A moment bootstrap for the spinless t–V model on the honeycomb lattice at n = 1/2

Spinless fermions move on an infinite two-dimensional lattice with sites A and B in each cell. Each cell's bonds, with the far end's cell offset in brackets, are A–B, B–A(1,0), B–A(0,1). Each site has three bonds.

  H = Σ_bonds [−t T_ij + V q_i q_j],

with T_ij = c†_i c_j + h.c. and q_i = n_i − ½. Here t = 1 and V = 1. There are n = 1/2 fermions per site, or 1 per cell, and e is the ground-state energy per site. Which families of operators raise the lower bound on e most?

Bounds on e are rounded outwards (lower ones down, upper ones up), and a tiny safety margin can shift even round values. Gaps and percentages come from the rounded bounds.

For any operators O_a, the matrix ⟨O_a† O_b⟩ is positive semidefinite. The expectation values (moments) of a ground state averaged over the symmetries of H, particle–hole included, obey this. So the least energy of all symmetric moments that do, and that have the given density, is a lower bound, which a sum of squares certifies. Sites are named by position, so B10 is site B of cell (1,0). The equation of motion
  [c(A11), H] = −[c(B01) + c(B10) + c(B11)] + [q(B01) + q(B10) + q(B11)] c(A11)
suggests which O to try.

Positive density matrices on single bonds, kept throughout, give e ≥ −1.8751. At that optimum the amplitudes g = ⟨c†_i c_j⟩ around a site have Σg² = 3 × 0.500² ≈ 0.750, above Pauli's limit ⟨n⟩(1 − ⟨n⟩) = 0.500 × 0.500 ≈ 0.250. Operators are taken from windows: those of radius 0 to 5, counted in bonds, around the sites A00 B00 A01 hold 3, 8, 17, 28, 43 and 60 sites. Taking as O every c_i and c†_i in the largest window gives −1.1644. With windows of radius 0, 1, 2, 3 and 5 this bound is −1.4357, −1.1954, −1.1768, −1.1692 and −1.1644.

Upper bounds come from trial states. Uncorrelated sites, filled at random, have energy 0. A Hartree–Fock state (densities that differ by up to 0.14 on equivalent sites) gives e ≤ −0.8906. Separate strips holding 11/12 of the bonds, in matrix-product states of bond dimension 50, give e ≤ −0.8553. A gap is the distance from a lower bound to −0.8906, relative to the energy 0.8906 gained over the uncorrelated sites.

Each round now tries every remaining family and keeps the best. One-site operators fill the window of radius 5, and the others that of radius 4, which has 54 bonds. Here a pair i, j is a bond; l is two bonds from i. Adjoints are included. The 7-site ρ is the density matrix of the sites A00 B00 A01 B01 A10 B10 A11. A ground state also has ⟨[H, O]⟩ = 0, which is tried for number-conserving O of low degree whose equation needs no new moments. Trials above a size limit were skipped. Each entry is the rise of the rounded lower bound, in percent of the distance 0.2738 from −1.1644 to the upper bound, and 0 stands for anything under 0.05.
family | new moments at first | round 1 | round 2 | round 3
{n_i, c†_i c_j} | 112 | 60.1 | 0.9 | 0.5
c_i c_j | 39 | 0 | 0 | 0
q_i c_j | 116 | 85.2 | kept | kept
q_i q_j | 39 | 0 | 0 | 0
c†_i c_l | 236 | 0 | 0 | 0
q_i c_l | 281 | 0 | not tried | not tried
7-site ρ | 360 | 72.1 | 1.6 | kept
⟨[H, O]⟩ = 0 | 0 | no equations | 0 | 0.1
Most of what 7-site ρ offered in round 1 is also supplied by q_i c_j. Most of what {n_i, c†_i c_j} offered in round 1 is also supplied by q_i c_j.

In the ladder each row adds to those above it. The last columns are some uncertified means at one optimum. Sums and limits use their unrounded values.
added | moments | largest matrix | seconds for this solve alone | lower bound | gap | T_ij | q_i q_j | Σg² | Pauli's limit
bonds only | 2 | 2 | <0.1 | −1.8751 | 111% | 1.000 | −0.250 | 0.750 | 0.250
c_i | 22 | 60 | <0.1 | −1.1644 | 31% | 0.526 | −0.250 | 0.208 | 0.250
q_i c_j | 138 | 168 | 0.6 | −0.9312 | 4.6% | 0.503 | −0.118 | 0.189 | 0.250
7-site ρ | 485 | 168 | 1 | −0.9269 | 4.1% | 0.503 | −0.115 | 0.190 | 0.250
{n_i, c†_i c_j} | 584 | 169 | 2 | −0.9256 | 3.9% | 0.505 | −0.112 | 0.191 | 0.250

From the bound −0.9256 after round 3, leaving out c_i costs 0.0573; q_i c_j costs 0.0383; 7-site ρ costs 0.0031; {n_i, c†_i c_j} costs 0.0013.

The gap 0.0350 of the best bound splits among the terms of H by the difference of their uncertified means:
term | coefficient per site | mean in the bound | in the best trial state | part of the gap
T_ij | −1.5 | 0.505 | 0.521 | −0.024
q_i q_j | 1.5 | −0.112 | −0.073 | 0.059

Result: −0.9256 ≤ e ≤ −0.8906, a gap of 3.9%.